A one-dimensional cluster A₂B₂C with contact forces

The real line holds two bosons A of mass 9, two bosons B of mass 1 and one particle C of mass 1. H = Σpᵢ²/2mᵢ + Σgᵢⱼδ(xᵢ − xⱼ) over ten pairs (ħ = 1), where g(AA) = 1, g(AB) = −1, g(AC) = −1, g(BB) = −2 and g(BC) = 0. Is A₂B₂C stable, and where is the bottom E of its spectrum?

Decimal bounds, including those on the margin of stability, are rounded outwards (lower ones down, upper ones up). Percentages come from the printed bounds.

A pair of reduced mass μ has the cusp exp(−κ|x|), with κ = −μg: κ(AA) = −1 × 9/2 = −9/2, κ(AB) = 1 × 9/10 = 9/10, κ(AC) = 1 × 9/10 = 9/10, κ(BB) = 2 × 1/2 = 1 and κ(BC) = 0 × 1/2 = 0. So AB is bound at −½ × 9/10 × 1 = −9/20, AC is bound at −½ × 9/10 × 1 = −9/20 and B₂ is bound at −½ × 1 × 2 = −1.

Hall–Post: the internal kinetic energy is the sum of the pairs' relative ones with weights (mᵢ + mⱼ)/21, and each weight divides that pair's energy. Dropping the AA repulsion leaves E ≥ −4 × (9/20)/(10/21) − 2 × (9/20)/(10/21) − 1/(2/21) = −1617/100 = −16.1700.

Barta: E is at least the least Hψ/ψ of any positive ψ. The product ψ of the ten cusps cancels every δ, and decays in each gap at the rate a = Σκ of the pairs spanning it. With vᵢ = −∂ᵢ ln ψ/mᵢ, the 16 orderings up to reflection have
ordering | a | v | Hψ/ψ = −Σ½mv²
AABBC | −9/5, 27/5, 23/5, 9/5 | 1/5, −4/5, 4/5, 14/5, 9/5 | −223/25
AABCB | −9/5, 27/5, 23/5, 14/5 | 1/5, −4/5, 4/5, 9/5, 14/5 | −223/25
AACBB | −9/5, 27/5, 18/5, 14/5 | 1/5, −4/5, 9/5, 4/5, 14/5 | −223/25
ABABC | −9/5, −4/5, 23/5, 9/5 | 1/5, −1, −3/5, 14/5, 9/5 | −196/25
ABACB | −9/5, −4/5, 23/5, 14/5 | 1/5, −1, −3/5, 9/5, 14/5 | −196/25
ABBAC | −9/5, −4/5, −9/5, 9/5 | 1/5, −1, 1, −2/5, 9/5 | −88/25
ABBCA | −9/5, −4/5, −9/5, −9/5 | 1/5, −1, 1, 0, −1/5 | −34/25
ABCAB | −9/5, −4/5, −4/5, 14/5 | 1/5, −1, 0, −2/5, 14/5 | −133/25
ABCBA | −9/5, −4/5, −4/5, −9/5 | 1/5, −1, 0, 1, −1/5 | −34/25
ACABB | −9/5, −9/5, 18/5, 14/5 | 1/5, 0, −3/5, 4/5, 14/5 | −151/25
ACBAB | −9/5, −9/5, −4/5, 14/5 | 1/5, 0, −1, −2/5, 14/5 | −133/25
BAABC | 14/5, −4/5, 23/5, 9/5 | −14/5, 2/5, −3/5, 14/5, 9/5 | −59/5
BAACB | 14/5, −4/5, 23/5, 14/5 | −14/5, 2/5, −3/5, 9/5, 14/5 | −59/5
BABAC | 14/5, −4/5, −9/5, 9/5 | −14/5, 2/5, 1, −2/5, 9/5 | −187/25
BACAB | 14/5, −4/5, −4/5, 14/5 | −14/5, 2/5, 0, −2/5, 14/5 | −232/25
BBAAC | 14/5, 18/5, −9/5, 9/5 | −14/5, −4/5, 3/5, −2/5, 9/5 | −41/5
The least value, in BAABC and BAACB, proves E ≥ −59/5 = −11.8000. The rate between AC and AB₂ is −9/5, so ψ is not normalizable and is no trial state.

The v need not be a gradient. Squaring ∂ᵢ + mᵢvᵢ proves E ≥ −max Σ½mv² whenever the separation speeds of two neighbours, before and after their exchange, add up to at least −2g: −2 for AA, 2 for AB, 2 for AC, 4 for BB and 0 for BC. The optimum rounds to this, with v reversed and negated in mirror images.
ordering | v | Σ½mv²
AABBC | 0, −0.52, 0.6, 2.6, 1.46 | 5.8426
AABCB | 0, −0.53, 0.79, 1.42, 2.56 | 5.8611
AACBB | 0, −0.52, 1.3, 0.67, 2.67 | 5.8507
ABABC | −0.47, −0.79, 0.09, 2.54, 1.61 | 5.8644
ABACB | −0.45, −0.63, 0.05, 1.66, 2.59 | 5.8528
ABBAC | −0.68, −1.07, 0.93, 0.48, 1.87 | 5.87095
ABBCA | −0.75, −0.96, 1.04, 0.11, 0.72 | 5.8717
ABCAB | −0.6, −0.69, 0, 0.39, 2.57 | 5.84495
ABCBA | −0.75, −0.93, 0, 0.93, 0.75 | 5.9274
ACABB | −0.48, −0.13, 0.05, 0.95, 2.95 | 5.859
ACBAB | −0.59, −0.02, −0.71, 0.39, 2.6 | 5.88315
BAABC | −2.09, 0.23, −0.37, 1.98, 1.32 | 5.86955
BAACB | −1.96, 0.22, −0.38, 1.39, 2.05 | 5.8557
BABAC | −2.64, −0.25, 0.64, 0.29, 1.72 | 5.8285
BACAB | −2.32, −0.23, 0, 0.23, 2.32 | 5.8585
BBAAC | −2.73, −0.73, 0.38, −0.17, 1.48 | 5.86795
In BBAAC, for instance, BB has 2 × 2 = 4, BA has 1.11 + 0.89 = 2 with BABAC, AA has 2 × (−0.55) = −1.1 and AC has 1.65 + 0.35 = 2 with BBACA. Hence E ≥ −5.9274.

For an upper bound, let the rate in a gap depend freely on the two groups that it separates: a = 2.6 for A–AB₂C, 2.5 for B–A₂BC, 1.6 for C–A₂B₂, 5.2 for A₂–B₂C, 3.3 for AB–ABC, 2.5 for AC–AB₂, 3.5 for B₂–A₂C and 4.2 for BC–A₂B.
ordering | probability | v | Σ½mv² | contacts Σga
AABBC | 0.0432 | −13/45, −13/45, 1, 2.6, 1.6 | 5.911 | 2.6 − 5.2 − 8.4 = −11
AABCB | 0.0276 | −13/45, −13/45, 1, 1.7, 2.5 | 5.821 | 2.6 − 5.2 = −2.6
AACBB | 0.0332 | −13/45, −13/45, 1.7, 1, 2.5 | 5.821 | 2.6 − 5.2 − 5 = −7.6
ABABC | 0.0680 | −13/45, −0.7, −0.1, 2.6, 1.6 | 5.326 | −2.6 − 3.3 − 4.2 = −10.1
ABACB | 0.0435 | −13/45, −0.7, −0.1, 1.7, 2.5 | 5.236 | −2.6 − 3.3 − 4.2 = −10.1
ABBAC | 0.1143 | −13/45, −0.7, 0.8, 0.1, 1.6 | 2.266 | −2.6 − 6.6 − 2.5 − 1.6 = −13.3
ABBCA | 0.0703 | −13/45, −0.7, 0.8, −0.1, 13/45 | 1.321 | −2.6 − 6.6 − 2.6 = −11.8
ABCAB | 0.0554 | −13/45, −0.7, 0, 4/45, 2.5 | 3.781 | −2.6 − 3.3 − 2.5 = −8.4
ABCBA | 0.0266 | −13/45, −0.7, 0, 0.7, 13/45 | 1.241 | −2.6 − 2.6 = −5.2
ACABB | 0.0690 | −13/45, 0.1, −1/9, 1, 2.5 | 4.061 | −2.6 − 2.5 − 3.5 − 5 = −13.6
ACBAB | 0.0731 | −13/45, 0.1, −0.8, 4/45, 2.5 | 3.861 | −2.6 − 3.3 − 2.5 = −8.4
BAABC | 0.0707 | −2.5, −4/45, −0.1, 2.6, 1.6 | 7.866 | −2.5 + 3.3 − 4.2 = −3.4
BAACB | 0.0453 | −2.5, −4/45, −0.1, 1.7, 2.5 | 7.776 | −2.5 + 3.3 − 4.2 = −3.4
BABAC | 0.1189 | −2.5, −4/45, 0.8, 0.1, 1.6 | 4.806 | −2.5 − 3.3 − 2.5 − 1.6 = −9.9
BACAB | 0.0288 | −2.5, −4/45, 0, 4/45, 2.5 | 6.321 | −2.5 − 3.3 − 3.3 − 2.5 = −11.6
BBAAC | 0.1121 | −2.5, −1, 1/9, 0.1, 1.6 | 5.006 | −5 − 3.5 + 2.5 − 1.6 = −7.6
The unrounded entries give E ≤ −4.6095, and sums of 3, 8 and 24 such functions, with identical particles told apart and then symmetrized, give −4.8966, −4.9596 and −4.9800 (4.4 s).

Against E ≤ −4.9800, relative gaps are 225% for Hall–Post, 137% for Barta and 18% for the unrounded v, whose bound is −5.8583 (60 ms). Dropping the AA repulsion lowers that to −6.306. Uncertified, the optimum's multipliers (and the trial state) give probability 0.108 (0.123) to BABAC, 0.155 (0.113) to BBAAC and 0.047 (0.097) to ABBAC, the trial state's three likeliest orderings, while ⟨δ⟩ is under 0.01 (0.59) for AA, 1.58 (1.37) for AB, 1.24 (1.13) for AC, 1.46 (1.38) for BB and 0.86 (0.81) for BC.

The same bound on the fragments gives thresholds of at least −4.5995 for C + A₂B₂, at least −3.0369 for A + AB₂C, at least −3.0355 for AC + AB₂, at least −2.4311 for B + A₂BC, at least −2.2023 for B₂ + A₂C, at least −1.3523 for AB + ABC, at least −1.2023 for BC + A₂B and at least −1.0001 for A₂ + B₂C. So A₂B₂C is stable, by at least 0.3805, or about 7.6% of |E|.